A two-dimensional donor in a disc with a magnetic field and a Robin wall: local-energy bounds

In effective atomic units, H = ½(−i∇ + A)² − 1/r acts in the 2D continuum region r < 0.5, with ∂ψ/∂r = −0.25ψ at r = 0.5. The vector potential A_φ = 4r describes a uniform field B = 8. States go as e^(imφ). Bound E, the lowest level with m = 0, from both sides. Levels are counted within that sector.

Bounds are rounded outwards (lower ones down, upper ones up). Gaps come from the printed numbers.

Here ½(m/r + A_φ)² = 8r².

Put r = ½x and write the radial function as f(x). On 0 < x < 1,
  Hf = [−2x f″ − 2f′ − (2 − 2x³)f]/x.
The boundary condition is f′(1) = −(1/8)f(1). If f > 0 inside, E lies between the extremes of the local energy e = Hf/f (Barta). For e to stay finite, f needs f′(0) = −f(0) (the cusp).

Degree 2 allows:
  f = 17 − 17x + 8x²,
  f′ = −17 + 16x,
  f″ = 16,
  x·Hf = −30x − 16x² + 34x³ − 34x⁴ + 16x⁵,
  e = (−30 − 16x + 34x² − 34x³ + 16x⁴)/(17 − 17x + 8x²).
Expand both polynomials in x^j(1 − x)^(4 − j):
j | numerator | denominator | ratio
0 | −30 | 17 | −1.76
1 | −136 | 51 | −2.67
2 | −194 | 59 | −3.29
3 | −134 | 33 | −4.06
4 | −30 | 8 | −3.75
The denominators are positive, so f has no other zero and e is a weighted mean of the ratios. Rows 3 and 0, rounded outwards, prove −4.07 ≤ E ≤ −1.76.

Degree 6 does better:
  f = 636 − 636x + 414x² − 158x³ + 87x⁴ − 32x⁵ + 9x⁶,
  f′ = −636 + 828x − 474x² + 348x³ − 160x⁴ + 54x⁵,
  f″ = 828 − 948x + 1044x² − 640x³ + 270x⁴,
  x·Hf = −2040x + 2016x² − 1196x³ + 154x⁴ + 244x⁵ − 334x⁶ + 174x⁷ − 64x⁸ + 18x⁹,
  e = (−2040 + 2016x − 1196x² + 154x³ + 244x⁴ − 334x⁵ + 174x⁶ − 64x⁷ + 18x⁸)/(636 − 636x + 414x² − 158x³ + 87x⁴ − 32x⁵ + 9x⁶).
Expand both polynomials in x^j(1 − x)^(8 − j):
j | numerator | denominator | ratio
0 | −2040 | 636 | −3.20755
1 | −14304 | 4452 | −3.21294
2 | −44204 | 13770 | −3.21017
3 | −78926 | 24586 | −3.21020
4 | −89166 | 27767 | −3.21122
5 | −65418 | 20372 | −3.21117
6 | −30548 | 9517 | −3.20984
7 | −8356 | 2600 | −3.21385
8 | −1028 | 320 | −3.21250
Rows 7 and 0, rounded outwards, prove −3.21385 ≤ E ≤ −3.20754.

The next level in the sector is Δ ≈ 25.5 higher. Polynomials fitted to flatten e about a numerical solution's energy, checked exactly, give:
degree | lower | upper | gap/Δ | seconds
4 | −3.238 | −3.179 | 0.0023 | 0.007
6 | −3.21155 | −3.21104 | 2.0e-5 | 0.009
8 | −3.2113045 | −3.2112973 | 2.8e-7 | 0.01

At E ≈ −3.211 the eigenfunction's series begins 1 − x + 0.651x² − 0.251x³ + 0.144x⁴ − 0.0618x⁵, and f/636 begins 1 − x + 0.651x² − 0.248x³ + 0.137x⁴ − 0.0503x⁵. The printed f of degree 6 has ⟨r⟩ ≈ 0.2935, against 0.2935 for the eigenfunction (both uncertified). Its bounds are 2.5e-4 Δ apart, while its mean energy agrees with E to 1e-8 Δ.

The sector's lowest level of H + g/r is concave in g, with slope ⟨1/r⟩. Local-energy bounds put it above −2.692 at g = 0.1, above −3.747 at g = −0.1 and below −3.211 at g = 0. The two chords give 5.19 ≤ ⟨1/r⟩ ≤ 5.36.